Order of two Bloch levels at k = (1/2, 0, −1/2) in a monoclinic lattice with space group P2₁/m

A particle in the infinite continuum has H = −∇² + V, with

V = −C₁ − C₂ − C₃
C₁ = sin x sin y
C₂ = cos z
C₃ = sin y sin z

The coordinates are the phases bᵢ·r of the cell's reciprocal basis, so ∇² = ∂x² + 0.5∂x∂z + 0.75∂y² + 2∂z², with energies in units of ħ²b₁²/2m. Reciprocal vectors G = (h, j, l) have integer entries, and |G|² = h² + 0.5hl + 0.75j² + 2l².

At Bloch vector k = (1/2, 0, −1/2), sector A is even under (x, y, z) → (x, −y + π, z) and (−x, −y, −z). Sector B is even under (x, −y + π, z), and odd under (−x, −y, −z). Bound their lowest levels, E_A and E_B, and Δ = E_B − E_A.

Bounds are rounded outwards (lower ones down, upper ones up). Percentages, and bounds on Δ for this V, come from the printed numbers.

Term by term V ≥ −(1×1 + 1×1 + 1×1) = −3, and subdividing the cell proves V ≥ v = −2.42.

Sector A has symmetrized waves of kinetic energy 0.625, 0.875, 1.375, …, of which ten are needed.

function | kinetic energy t | mean square
f₁ = cos(x/2 − z/2) | 0.625 | 1/2
f₂ = cos(x/2 + z/2) | 0.875 | 1/2
f₃ = sin(x/2 − z/2) sin y | 1.375 | 1/4
f₄ = sin(x/2 + z/2) sin y | 1.625 | 1/4
f₅ = sin(3x/2 − z/2) sin y | 3.125 | 1/4
f₆ = sin(3x/2 + z/2) sin y | 3.875 | 1/4
f₇ = cos(x/2 − 3z/2) | 4.375 | 1/2
f₈ = sin(x/2 − 3z/2) sin y | 5.125 | 1/4
f₉ = cos(x/2 + 3z/2) | 5.125 | 1/2
f₁₀ = sin(x/2 + 3z/2) sin y | 5.875 | 1/4

C₁f₁ = (1/2) f₄ + (1/2) f₅
C₂f₁ = (1/2) f₂ + (1/2) f₇
C₃f₁ = (1/2) f₄ − (1/2) f₈
Vf₁ = −0.5 f₂ − f₄ − 0.5 f₅ − 0.5 f₇ + 0.5 f₈
C₁f₂ = (1/2) f₃ + (1/2) f₆
C₂f₂ = (1/2) f₁ + (1/2) f₉
C₃f₂ = −(1/2) f₃ + (1/2) f₁₀
Vf₂ = −0.5 f₁ − 0.5 f₆ − 0.5 f₉ − 0.5 f₁₀

So f₁ has energy θ = 0.625, and squared couplings (after normalization) w₂ = 0.5² = 0.25, w₄ = 1²/2 = 0.5, w₅ = 0.5²/2 = 0.125, w₇ = 0.5² = 0.25 and w₈ = 0.5²/2 = 0.125. Orthogonal to f₁ and f₂, H ≥ t + v ≥ 1.375 − 2.42 = −1.045. So E = −1.14 is a lower bound if the Schur complement of H − E on f₁ and f₂ is nonnegative. Each other function lowers that by at most the product of its couplings over t + v − E, which leaves 1/2 × [[a, b], [b, c]], with
a = 1.765 − 0.5/0.345 − 0.125/1.845 − 0.25/3.095 − 0.125/3.845 ≥ 0.134
c = 2.015 − 0.125/2.595 − 0.25/3.845 − 0.125/4.595 ≥ 1.874
b = −0.5
As a > 0 and ac ≥ b², E_A ≥ −1.14. From above, f₁ + u f₂ has energy (0.625 − u + 0.875 u²)/(1 + u²), and u = 0.78 gives E_A ≤ 0.24.

Sector B starts at t = 0.625, 0.875, 1.375, …, of which ten are needed.

function | t | mean square
g₁ = sin(x/2 − z/2) | 0.625 | 1/2
g₂ = sin(x/2 + z/2) | 0.875 | 1/2
g₃ = cos(x/2 − z/2) sin y | 1.375 | 1/4
g₄ = cos(x/2 + z/2) sin y | 1.625 | 1/4
g₅ = cos(3x/2 − z/2) sin y | 3.125 | 1/4
g₆ = cos(3x/2 + z/2) sin y | 3.875 | 1/4
g₇ = sin(x/2 − 3z/2) | 4.375 | 1/2
g₈ = cos(x/2 − 3z/2) sin y | 5.125 | 1/4
g₉ = sin(x/2 + 3z/2) | 5.125 | 1/2
g₁₀ = cos(x/2 + 3z/2) sin y | 5.875 | 1/4

C₁g₁ = (1/2) g₄ − (1/2) g₅
C₂g₁ = (1/2) g₂ + (1/2) g₇
C₃g₁ = −(1/2) g₄ + (1/2) g₈
Vg₁ = −0.5 g₂ + 0.5 g₅ − 0.5 g₇ − 0.5 g₈
C₁g₂ = (1/2) g₃ − (1/2) g₆
C₂g₂ = (1/2) g₁ + (1/2) g₉
C₃g₂ = (1/2) g₃ − (1/2) g₁₀
Vg₂ = −0.5 g₁ − g₃ + 0.5 g₆ − 0.5 g₉ + 0.5 g₁₀

Here θ = 0.625, and w₂ = 0.5² = 0.25, w₅ = 0.5²/2 = 0.125, w₇ = 0.5² = 0.25 and w₈ = 0.5²/2 = 0.125. Keeping g₁ and g₂, with E = −1.31 below 1.375 − 2.42:
a = 1.935 − 0.125/2.015 − 0.25/3.265 − 0.125/4.015 ≥ 1.765
c = 2.185 − 0.5/0.265 − 0.125/2.765 − 0.25/4.015 − 0.125/4.765 ≥ 0.164
b = −0.5
As a > 0 and ac ≥ b², E_B ≥ −1.31. From above, g₁ + u g₂ has energy (0.625 − u + 0.875 u²)/(1 + u²), and u = 0.78 gives E_B ≤ 0.24.

So far −1.55 ≤ Δ ≤ 1.38, which leaves the order open. Now let P project on a sector's n functions of least kinetic energy, listed above or not. Ritz's upper bound ignores the rest. Schur's lower bound keeps the couplings to them, but lowers V to −2.42 among them. Aronszajn's lowers W = V + 2.42 ≥ 0 to WP(PWP)⁻¹PW, and also bounds the second level, which Temple's inequality needs.

sector | n | Ritz (upper) | Schur | Aronszajn | Temple | (upper − best lower)/splitting | time
A | 1 | 0.63 | −1.70 | −1.56 | no bound | 5793% | 6 ms
A | 3 | 0.24 | −1.23 | −0.95 | no bound | 3148% | 6 ms
A | 7 | −0.04 | −0.25 | −0.22 | −0.85 | 476% | 5 ms
A | 16 | −0.143 | −0.157 | −0.156 | −0.214 | 34% | 6 ms
A | 36 | −0.15184 | −0.15260 | −0.15258 | −0.16090 | 2.0% | 10 ms
A | 80 | −0.1524777 | −0.1524797 | −0.1524797 | −0.1525215 | 0.0053% | 18 ms
A | 176 | −0.15247946 | −0.15247948 | −0.15247948 | −0.15247974 | 5.3×10⁻⁵% | 59 ms
B | 1 | 0.63 | −1.67 | −1.56 | no bound | 5793% | 8 ms
B | 3 | 0.06 | −0.95 | −0.82 | no bound | 2328% | 7 ms
B | 7 | 0.01 | −0.22 | −0.18 | −1.23 | 503% | 13 ms
B | 16 | −0.1093 | −0.1167 | −0.1161 | −0.1713 | 18% | 11 ms
B | 36 | −0.11409 | −0.11478 | −0.11476 | −0.12506 | 1.8% | 22 ms
B | 80 | −0.1146700 | −0.1146736 | −0.1146736 | −0.1147656 | 0.0095% | 27 ms
B | 176 | −0.11467324 | −0.11467325 | −0.11467325 | −0.11467335 | 2.6×10⁻⁵% | 60 ms

Hence 0.03780621 ≤ Δ ≤ 0.03780624, and A is lower. Among all the levels at this k (uncertified), E_A is band 1 and E_B is band 2.

First-order perturbation theory gives Δ = 0, missing the splitting. Second order gives 0.625 − 0.25/0.25 − 0.5/1 − 0.125/2.5 − 0.25/3.75 − 0.125/4.5 ≈ −1.0194 for A, which is provably too low, by about 2293% of |Δ|. For B it gives 0.625 − 0.25/0.25 − 0.125/2.5 − 0.25/3.75 − 0.125/4.5 ≈ −0.5194, which is provably too low, by about 1071% of |Δ|.

With λV in place of V, the two unrounded second-order sums predict Δ ≈ 0.5 λ².

λ | predicted | certified Δ
−1 | 0.500 | [0.0378, 0.0379]
0.25 | 0.0313 | [0.0193, 0.0194]
0.5 | 0.125 | [0.0361, 0.0362]
1 | 0.500 | [0.0378, 0.0379]
2 | 2.00 | [0.0209, 0.0210]
4 | 8.00 | [0.00597, 0.00598]